Exactly solvable pieces for the spin-1 Heisenberg model on a bond-depleted checkerboard lattice, J = (1, 1, 1, 1)

Spins 1 sit on an infinite checkerboard lattice with 1/6 of its bonds removed. Its 2D cell has eight sites (A1 to A8), and A5(1,−1) is A5 shifted by (1,−1) cells. Each cell's 20 bonds form four symmetry classes:
class 1, J₁ = 1: A1–A6, A1–A8, A2–A4, A2–A7, A3–A4, A3–A7, A5–A6, A5–A8 (making squares)
class 2, J₂ = 1: A1–A2, A3–A5(1,−1), A4–A6(1,0), A7–A8(0,−1) (making dimers)
class 3, J₃ = 1: A1–A5, A2–A3, A4–A7, A6–A8 (making dimers)
class 4, J₄ = 1: A1–A5(0,−1), A2–A3(−1,0), A4–A7(0,1), A6–A8(−1,0) (making dimers)
H = Σ J Sᵢ·Sⱼ counts each bond once, with ħ = 1. Bound the ground-state energy per site, e.

Decimal bounds are rounded outwards (lower ones down, upper ones up). Gaps and percentages come from the printed numbers.

Let cₖ be the mean of ⟨S·S⟩ over class k. The classes have 1, 1/2, 1/2 and 1/2 bonds per site, so e = c₁ + (1/2)c₂ + (1/2)c₃ + (1/2)c₄. An operator inequality on a small piece, averaged over its symmetry copies, constrains c₁, c₂, c₃ and c₄ in any state. Minimizing e under such constraints gives a lower bound. A piece's sites are numbered as listed, and a sum of spins shares its letter with its quantum number.

Single bonds allow −2 ≤ c₁, c₂, c₃, c₄ ≤ 1, so e ≥ −5, with the optimum c = (−2, −2, −2, −2).

Stars.
(a) On the five-arm star {A1, A2, A5, A6, A8, A5(0,−1)}, K = S₂+…+S₆ and T = S₁+K give S₁·K = (1/2)T(T+1) − (1/2)K(K+1) − 1, with minimum −6 at (K, T) = (5, 4) (next −5 at (4, 3), then −4 at (3, 2)). Its bonds 1–4, 1–5 (class 1), 1–2 (class 2), 1–3 (class 3) and 1–6 (class 4) give 2c₁ + c₂ + c₃ + c₄ ≥ −6, which the last optimum's −10 violates.
By (a), e = (1/2)(2c₁ + c₂ + c₃ + c₄) ≥ −3, now at c = (−1, −1, −1, −2).

Simplices.
(b) On the tetrahedron {A1, A5, A6, A8}, T = S₁+S₂+S₃+S₄ gives S₁·S₂ + S₁·S₃ + S₁·S₄ + S₂·S₃ + S₂·S₄ + S₃·S₄ = (1/2)T(T+1) − 4, with minimum −4 at T = 0 (next −3 at 1, then −1 at 2). Its bonds 1–3, 1–4, 2–3, 2–4 (class 1) and 1–2, 3–4 (class 3) give 4c₁ + 2c₃ ≥ −4, which the last optimum's −6 violates.
The new optimum also rests on a piece of an earlier kind.
(c) On the two-arm star {A1, A2, A5(0,−1)}, K = S₂+S₃ and T = S₁+K give S₁·K = (1/2)T(T+1) − (1/2)K(K+1) − 1, with minimum −3 at (K, T) = (2, 1) (next −2 at (1, 0), then −1 at (1, 1) and (2, 2)). Its bonds 1–2 (class 2) and 1–3 (class 4) give c₂ + c₄ ≥ −3, which the last optimum's −3 just meets.
By (c) and (b), e = (1/2)(c₂ + c₄) + (1/4)(4c₁ + 2c₃) ≥ −3/2 − 1 = −5/2, now at c = (−1/2, −1, −1, −2).

Complete multipartite pieces.
(d) On the square {A1, A5, A6, A8} (opposite corners first), K = S₁+S₂, L = S₃+S₄ and T = K+L give K·L = (1/2)T(T+1) − (1/2)L(L+1) − (1/2)K(K+1), with minimum −6 at (K, L, T) = (2, 2, 0) (next −5 at (2, 2, 1)). Its four bonds of class 1 give 4c₁ ≥ −6, which the last optimum's −2 satisfies.
They gain nothing, as c = (−1/2, −1, −1, −2) still satisfies all 3 inequalities kept for these pieces. The others are 2c₁ + 2c₃ ≥ −6, from equal weights on the square {A1, A6, A5, A8} (opposite corners first); and 2c₂ + 2c₄ ≥ −6, from equal weights on the square {A1, A3(−1,0), A2, A5(0,−1)} (opposite corners first).

Pieces with weighted inner bonds.
(e) On the 6-site piece {A1, A2, A5(0,−1), A5, A6, A8}, K = S₄+S₅+S₆, L = S₂+S₃+K and T = S₁+L give 2S₁·L + S₄·S₅ + S₄·S₆ + S₅·S₆ = T(T+1) − L(L+1) + (1/2)K(K+1) − 5, with minimum −10 at (K, L, T) = (1, 3, 2) and (2, 4, 3) (next −9 at (0, 2, 1) and (3, 5, 4)). Its bonds 1–5, 1–6, 4–5, 4–6 (class 1), 1–2 (class 2), 1–4, 5–6 (class 3) and 1–3 (class 4), counted with their weights, give 6c₁ + 2c₂ + 3c₃ + 2c₄ ≥ −10, which the last optimum's −12 violates.
By (c) and (e), e = (1/6)(c₂ + c₄) + (1/6)(6c₁ + 2c₂ + 3c₃ + 2c₄) ≥ −1/2 − 5/3 = −13/6, now at c = (−1/6, −1, −1, −2).

Trial states give upper bounds.
Put A2, A5, A6 and A7 down and A1, A3, A4 and A8 up in every cell. Then 4 of 8, 4 of 4, 4 of 4 and 4 of 4 bonds are antiparallel, so c = (0, −1, −1, −1) and e ≤ −3/2 = −1.5.
On each antiparallel bond, with i up and j down, now apply exp(−2iθ SˣᵢSʸⱼ), and write s = sin θ, u = cos θ. These gates commute, and a partner of spin S shortens a site's mean spin by u^(2S). Summing 2S over a site's partners gives m = 8. With g = uᵐ⁻¹, a gated bond's ⟨S·S⟩ is multiplied by gᵢgⱼ + s(gᵢ + gⱼ), and any other's by u^(2S) for each partner that its ends don't share:
  c₁ = (1/2)u⁸ − (1/2)u¹⁴ − su⁷
  c₂ = −u¹⁴ − 2su⁷
  c₃ = −u¹⁴ − 2su⁷
  c₄ = −u¹⁴ − 2su⁷
At s = 0.15, c ≈ (−0.10839, −1.12977, −1.12977, −1.12977) and e ≤ −1.8030.
Or isolate the squares {A1, A3(−1,0), A2, A5(0,−1)} and {A4, A8, A6(1,0), A7(0,1)}, repeated in every cell. Rotation-averaged ground states make all other bonds vanish. On {A1, A3(−1,0), A2, A5(0,−1)}, the levels are those of (d). So e ≤ (−2 × 6)/8 = −3/2 = −1.5.

Each row keeps the pieces above it, except in the last column. Gaps run from the exact fractions above to the −1.8030 of the gated state, relative to its magnitude.
pieces added | inequalities kept for these pieces (the strongest for each left side) | e ≥ | gap | e ≥ from these and single bonds
single bonds | 8 | −5.0000 | 177% | −5.0000
stars | 19 | −3.0000 | 66% | −3.0000
simplices | 1 | −2.5000 | 39% | −3.0000
complete multipartite pieces | 3 | −2.5000 | 39% | −3.7500
pieces with weighted inner bonds | 90 | −2.1667 | 20% | −2.3125
The last column also rests on:
  4c₁ + 2c₂ + c₃ + 2c₄ ≥ −9, from weights 2 (1–2, 1–3, 1–4, 1–5) and 1 (4–5) on the 5-site piece {A1, A2, A5(0,−1), A6, A8}
  3c₁ + 2c₂ + 2c₃ + 2c₄ ≥ −9, from weights 2 (1–2, 1–3, 1–4, 1–5) and 1 (4–5) on the 5-site piece {A1, A2, A5(0,−1), A5, A6}
  for simplices, e = (1/2)c₂ + (1/2)c₄ + (1/4)(4c₁ + 2c₃) ≥ −1 − 1 − 1 = −3
  for complete multipartite pieces, e = (1/8)(4c₁) + (1/4)(2c₁ + 2c₃) + (1/4)(2c₂ + 2c₄) ≥ −3/4 − 3/2 − 3/2 = −15/4
  for pieces with weighted inner bonds, e = (1/16)(4c₁ + 2c₂ + c₃ + 2c₄) + (1/8)(3c₁ + 2c₂ + 2c₃ + 2c₄) + (1/16)(6c₁ + 2c₂ + 3c₃ + 2c₄) ≥ −9/16 − 9/8 − 5/8 = −37/16
Of the inequalities kept in all rows together, 104 aren't printed above, as no bound in the table needs them.

So −2.1667 ≤ e ≤ −1.8030. The gated state leaves slack 0.7405 in (c) and 1.4413 in (e). Multiplied by 1/6 and 1/6, that is 34% and 66% of the gap of 0.3637. With e ≤ −1.8030, single bonds and the lettered inequalities force −1.500 ≤ c₁ ≤ 0.697; c₂ ≤ 0.394; c₄ ≤ 0.394.

Varying J₂ alone also uses:
  6c₁ + 3c₃ + 2c₄ ≥ −8, from weights 2 (1–2, 1–3, 1–4, 1–5) and 1 (3–4, 3–5, 4–5) on the 5-site piece {A1, A5(0,−1), A5, A6, A8}
The bound is then a broken line:
J₂ | optimal c | e ≥
0 to 1 | (−1/6, −1, −1, −2) | −5/3 − (1/2)J₂
1 to 2 | (−1/6, −2, −1, −1) | −7/6 − J₂